Quantum bond vibrations in a C₁₈H₁₂ skeleton with one five-membered ring, one six-membered ring and two seven-membered rings

In a Su–Schrieffer–Heeger model without Coulomb terms, 18 π electrons in all, each of spin ½, move on 18 carbon atoms, bonded along 1–2–3–4–5–6–7–8–9–10–11–12–3, 1–18–17–5, 4–10, 8–16–15–14–13–9. The one-electron matrix h has −t on each of the 21 bonds, and each t is the coordinate of its own untruncated oscillator, with the potential (t − 1)²/κ and the quantum ω. In units of an unstrained bond's hopping, κ = 0.5 and ω = 0.1. Enclose the ground energy E, counted from the free oscillators' zero-point energy.

Bounds are rounded outwards (lower ones down, upper ones up), and both terms of a bond's energy are rounded so as to lower it. The tables' gaps come from the printed numbers.

At t = 1, det(x + h) = x¹⁸ − 21x¹⁶ + 180x¹⁴ − 2x¹³ − 818x¹² + 22x¹¹ + 2143x¹⁰ − 88x⁹ − 3297x⁸ + 158x⁷ + 2907x⁶ − 126x⁵ − 1367x⁴ + 38x³ + 291x² − 2x − 17. The occupied Hückel levels are −2.509, −2.110, −1.799, −1.577, −1.301, −1.201, −0.874, −0.701, −0.297, which before rounding give −24.736. A Lewis structure that doubles 1–18, 2–3, 4–10, 5–17, 6–7, 8–16, 9–13, 11–12, 14–15, at t = 1.5, gives E ≤ −9·2.5 = −22.5.

At any geometry the electrons' energy is at least −tr|X|, with X = h − μ, and tr|X| ≤ tr(A + XA⁻¹X)/2 for every matrix A > 0. That is quadratic in the t's, so H lies above a set of softened harmonic oscillators. For μ = 0 and a diagonal A, each atom adds −A/2. A bond gains −ct², with c the mean of 1/A on its two atoms, and its ground energy is −c/(1 − κc) + (ω/2)(√(1 − κc) − 1).
A = 2, as in McClelland's bound, gives E ≥ −18·1 − 21(0.6667 + 0.0067) = −32.1414. Better, take A = 1.9 on the twelve atoms with two bonds and 2.3 on the six atoms with three bonds:
eight bonds of type 2–2: c = 10/19, 1 − κc = 14/19, energy −0.7143 − 0.0071
eight bonds of type 2–3: c = 210/437, 1 − κc = 332/437, energy −0.6326 − 0.0065
five bonds of type 3–3: c = 10/23, 1 − κc = 18/23, energy −0.5556 − 0.0058
So E ≥ −(12·1.9 + 6·2.3)/2 − 8·0.7214 − 8·0.6391 − 5·0.5614 = −31.991.

From above, relaxing the bonds to t = 1 + κp, with p the bond order, moves the levels to −3.20, −2.74, −2.34, −2.08, −1.69, −1.54, −1.17, −0.94, −0.42, at an elastic cost of 3.753. From the unrounded levels, that determinant gives E ≤ −28.476, and mixing in states with one phonon and one electron–hole pair gives E ≤ −28.532 (40 ms). The unrounded levels' HOMO–LUMO gap goes from 0.599 to 0.850. The tables give upper minus lower bound relative to the upper bound's gain over Hückel, here 3.796. The choice A = |X|, with μ at the Fermi level, makes the inequality exact at one geometry. At the relaxed one its diagonal is 1.71, 1.65, 1.99, 1.91, 1.98, 1.69, 1.66, 2.02, 1.99, 1.95, 1.69, 1.67, 1.72, 1.75, 1.76, 1.71, 1.66, 1.70. The first two rows are worked above, and each later bound is a separate certificate with a full matrix A.
A | E ≥ | gap
a number | −32.1414 | 95%
by number of bonds | −31.991 | 91%
|X| with every t ≈ 1.29 | −28.786 | 6.7%
|X| at the relaxed geometry | −28.714 | 4.8%
optimized (40 ms) | −28.709 | 4.7%

At the relaxed geometry the comparison potential touches the true one and is convex, so for classical nuclei that geometry is the global minimum (to 10⁻⁶ in energy). The optimized A leaves frequencies of 0.66 to 0.88 times ω. Against the determinant it loses 0.233, 2.1% of that in the potential's minimum and 97.9% in zero-point energy, while the phonon admixture gains 0.056. Uncertified:
bonds | Hückel p | relaxed t | mean t in the lower bound
1–2, 17–18 | 0.70 | 1.36 | 1.35
1–18 | 0.59 | 1.29 | 1.29
2–3, 5–17 | 0.55 | 1.27 | 1.27
3–4 | 0.45 | 1.21 | 1.22
3–12 | 0.59 | 1.30 | 1.29
4–5 | 0.55 | 1.29 | 1.28
4–10 | 0.52 | 1.26 | 1.26
5–6 | 0.48 | 1.22 | 1.23
6–7 | 0.78 | 1.41 | 1.40
7–8 | 0.47 | 1.21 | 1.22
8–9 | 0.54 | 1.28 | 1.27
8–16 | 0.60 | 1.30 | 1.30
9–10 | 0.43 | 1.20 | 1.20
9–13 | 0.61 | 1.31 | 1.30
10–11 | 0.60 | 1.31 | 1.30
11–12 | 0.67 | 1.33 | 1.33
13–14 | 0.68 | 1.34 | 1.34
14–15 | 0.64 | 1.32 | 1.31
15–16 | 0.69 | 1.34 | 1.34

one change | range of relaxed t | E ≥, relaxed A | E ≥, optimized A | E ≤ | gap
ω = 0.03 | as above | −28.548 | −28.547 | −28.494 | 1.4%
ω = 0.3 | as above | −29.189 | −29.148 | −28.628 | 13%
ω = 0.5 | as above | −29.663 | −29.564 | −28.707 | 22%
ω = 1 | as above | −30.850 | −30.531 | −28.862 | 40%
κ = 0.1 | 1.04 to 1.08 | −25.537 | −25.536 | −25.496 | 5.3%
κ = 0.2 | 1.08 to 1.16 | −26.334 | −26.333 | −26.255 | 5.1%
κ = 0.3 | 1.12 to 1.24 | −27.129 | −27.126 | −27.014 | 4.9%
κ = 1.2 | 1.43 to 2.03 | −34.254 | −34.228 | −33.858 | 4.1%
κ = 1.5 | 1.52 to 2.30 | unstable | −36.602 | −36.156 | 3.9%